Extinction rate of a population with infection and gap filling

Each site of an infinite chain is empty (0) or holds a particle (1). Strings of adjacent sites change as follows:
1 → 0 at rate 1
10 → 11 and 01 → 11 at rate 0.25 each
101 → 111 at rate 1
Bound the gap α above the empty state: the supremum of the rates at which the mean particle number decays exponentially from every finite start.

Bounds are rounded outwards (lower ones down, upper ones up). The percentage width comes from the printed bounds.

Let [w] count the occurrences of a pattern w, with * for any site, and let a prime denote the expected rate of change. Empty sites can be eliminated, as in [10] = [1] − [11]. Then
[1]′ = −0.5[1] − 0.5[11] + [1*1] − [111]
[11]′ = 0.5[1] − 2.5[11] + 2.5[1*1] − 2.5[111]
[1*1]′ = 0.5[11] − 2[1*1] − 0.5[111] + 0.5[1**1] + 0.75[1*11] + 0.75[11*1] − 2[1111]
[111]′ = 0.5[11] + 1.5[1*1] − 5[111] + 1.25[1*11] + 1.25[11*1] − 2.5[1111]

Lower bounds. These equations need not close. It is enough to find a combination F, at least a multiple of the particle number, with F′ ≤ −γF in every finite configuration; then α ≥ γ.
- F = [1] has F′ = −0.5[1] − 0.5[11] + [1*1] − [111]. On the configurations 1, 11, 101, 111, 1001, 1011, 1101, 1111, −F′/F is 0.50, 0.75, 0, 0.83, 0.50, 0.33, 0.33, 0.88. In general −F′ + 0.5F = 1.5[11] + [001] ≥ 0, which does not show decay.
- F = 3[1] − [11] = 2[1] + [01] has F′ = −2[1] + [11] + 0.5[1*1] − 0.5[111]. On the configurations 1, 11, 101, 111, 1001, 1011, 1101, 1111, −F′/F is 0.67, 0.60, 0.58, 0.57, 0.67, 0.56, 0.56, 0.56. In general −F′ − 0.5F = 0.5[001] ≥ 0, so α ≥ 0.5.
- F = 50[1] − 14[11] + 7[1*1] − 5[111] = 38[1] + 10[01] + 2[010] + 7[101] has F′ = −32[1] + 11[11] − 6.5[1*1] + 6.5[111] + 3.5[1**1] − [1*11] − [11*1] − 1.5[1111]. On the configurations 1, 11, 101, 111, 1001, 1011, 1101, 1111, −F′/F is 0.64, 0.62, 0.66, 0.60, 0.61, 0.62, 0.62, 0.59. In general −F′ − 0.55F = 0.1[1] + 0.9[01] + 2.25[101] + 3.5[0001] + 1.1[0011] + 2.5[0101] + 1.4[1010] ≥ 0, so α ≥ 0.55.

Upper bounds. Ending the process once its particles span more than 3 sites only speeds the decay. The shapes 1, 11, 101, 111 then have the generator G = [[−1.5,0.5,0,0], [2,−2.5,0,0.5], [2,0,−4,1.5], [0,2,1,−3.5]]. The vector f = (30, 47, 40, 48) has −Gf = (21.5, 33.5, 28, 34) ≤ 0.717f, so α ≤ 0.717. Widths 2, 4, 6, 9, 12 with f optimized give 0.882, 0.658, 0.6290, 0.62495, 0.62479 (the last in 4 s).

An F with F′ ≥ −γF likewise gives α ≤ γ. Linear programs over the patterns up to each length, verified in integers, give:
length | α ≥ | α ≤ | seconds
1 | fails (≈ −0.50) | 1.00 | 0.2
2 | 0.500 | 0.6340 | 0.2
3 | 0.570 | 0.6262 | 0.2
4 | 0.604 | 0.62496 | 0.2
5 | 0.6176 | 0.62481 | 0.3
6 | 0.6223 | 0.62479 | 0.7
8 | 0.62451 | 0.62478 | 14

So 0.62451 ≤ α ≤ 0.62478, a width of 0.043% of the upper bound. Of the lengths tried, 2 is the first to prove exponential extinction.